A random-field ferromagnet on the square-kagome lattice, repeating every 24 sites

The infinite square-kagome lattice has sites (−1,−1), (1,−1), (−1,1), (1,1) of type A and (3,0), (0,3) of type B, repeated with periods (6,0) and (0,6), with metric R² = x² + y². Spins σ = ±1 have H = −Σ J σσ′ − Σ η σ, with bonds on the pairs at R² = 4 and those at 5. The couplings have periods (12,0) and (0,12). A cell's sites are a (−1,−1), b (1,−1), c (5,−1), d (7,−1), e (3,0), f (9,0), g (−1,1), h (1,1), i (5,1), j (7,1), k (0,3), l (6,3), m (−1,5), n (1,5), o (5,5), p (7,5), q (3,6), r (9,6), s (−1,7), t (1,7), u (5,7), v (7,7), w (0,9), x (6,9). Two letters name a bond, which may cross into the next cell. Unless listed, J = 1 and η = 0.

Sample 1: η = 1 on p; η = −2 on b, e, o; η = −3 on g, j; η = −4 on k; η = 4 on m.
Sample 2: η = −1 on h, w; η = 1 on c; η = −2 on m, p; η = 2 on g, i, s; η = −3 on e, k, t; η = 3 on l, u; η = −4 on b, q.
Sample 3: η = −1 on c, k, m, n; η = 1 on o, s, v; η = −2 on d, i, x; η = 2 on t; η = −3 on r; η = 3 on e; η = −4 on f, q, u; η = 4 on g, j.
Sample 4: η = −1 on f, k, l, u, w; η = 1 on p; η = −2 on i; η = 2 on b, d; η = −3 on j, m, x; η = 3 on o; η = −4 on g, r; η = 4 on c, h, n, s, t.

Bound each sample's ground-state energy per cell, E₀, over all configurations of the infinite lattice.

Per cell, E = −S + 2W, where S is the sum of the strengths |J| and |η|, and W is that sum over the broken (positive) terms. A path of bonds between opposite fields, written [a…b], must break a bond or an end's field. If such paths are weighted so that those through each term add to at most its strength, their total weight is at most W. Those tried here repeat no letter and have at most 6 terms.

Sample 1 has S = 69. Its shortest candidates have 3 terms ([km], [op]), and the best weights give W ≥ 2. Breaking km, op in every cell would pay for these, but gives [jlp] no break. Allowing up to 4, 5 terms (6, 18 candidates) gives 3, 5.
The certificate puts weight 1 on [km], [knm], [olp], [bwsm], [mrpo]. So E₀ ≥ −69 + 2·5 = −59.
Setting σ = +1 only on m breaks km, mn, mr, ms, p (a single letter is a field), so W = 5 and E₀ = −59. The shortest paths proved 40% of W.

Sample 2 has S = 84. Its shortest candidates have 3 terms ([ce], [ei], [gh], [gk], [lp], [ms], [qu], [st], [sw]), and the best weights give W ≥ 8. Breaking ce, ei, gh, gk, lp, qu, s in every cell would pay for these, but gives [bag] no break. Allowing up to 4, 5, 6 terms (37, 105, 284 candidates) gives 10, 11, 13.
The certificate puts weight 1 on [ei], [gk], [lp], [ms], [qu], [st], [eci], [gaw], [loq], [pou], [mrvu], [bafjl], [cdfgh]. So E₀ ≥ −84 + 2·13 = −58.
Setting σ = −1 on the whole cell breaks c, g, i, l, s, u, so W = 13 and E₀ = −58. The shortest paths proved 62% of W.

Sample 3 has S = 89. Its shortest candidates have 3 terms ([ce], [dj], [ei], [fg], [fj], [gk], [ij], [ms], [nt], [oq], [ou], [qt], [rs], [rv], [uv], [vx]), and the best weights give W ≥ 12. Breaking ce, dj, ei, fg, fj, gk, ij, nt, qt, o, s, v in every cell would pay for these, but gives [ehk] no break. Allowing up to 4, 5, 6 terms (58, 164, 452 candidates) gives 15, 15, 16.
The certificate puts weight 1 on [ce], [dj], [ei], [fj], [fg], [ij], [nt], [ou], [qt], [vx], [fag], [ghk], [gkm], [rms], [jlpr], [ebwsr]. So E₀ ≥ −89 + 2·16 = −57.
Setting σ = +1 only on j breaks dj, fj, ij, jl, e, g, o, s, t, v, so W = 16 and E₀ = −57. The shortest paths proved 75% of W.

Sample 4 has S = 100. Its shortest candidates have 3 terms ([bw], [ci], [cx], [df], [dj], [dx], [gh], [hk], [kn], [lo], [lp], [mn], [ms], [ou], [pr], [rs], [sw], [tw]), and the best weights give W ≥ 13. Breaking ci, cx, gh, mn, ms, ou, rs, d, k, l, p, w in every cell would pay for these, but gives [bag] no break. Allowing up to 4, 5 terms (75, 217 candidates) gives 19, 20.
The certificate puts weight 1 on [bw], [ci], [cx], [dj], [dx], [gh], [kn], [lo], [ms], [mn], [rs], [baf], [gkh], [hei], [nqu], [oux], [opr], [pvr], [cdfj], [gawt]. So E₀ ≥ −100 + 2·20 = −60.
Setting σ = +1 only on b, c, d, e, h, n, o, q, s, t, w breaks ab, aw, ci, cx, df, dj, dx, ei, gh, hk, kn, lo, mn, ms, op, ou, qu, rs, p, w, so W = 20 and E₀ = −60. The shortest paths proved 65% of W.

All this took 0.1 s, with the cell's paths already listed.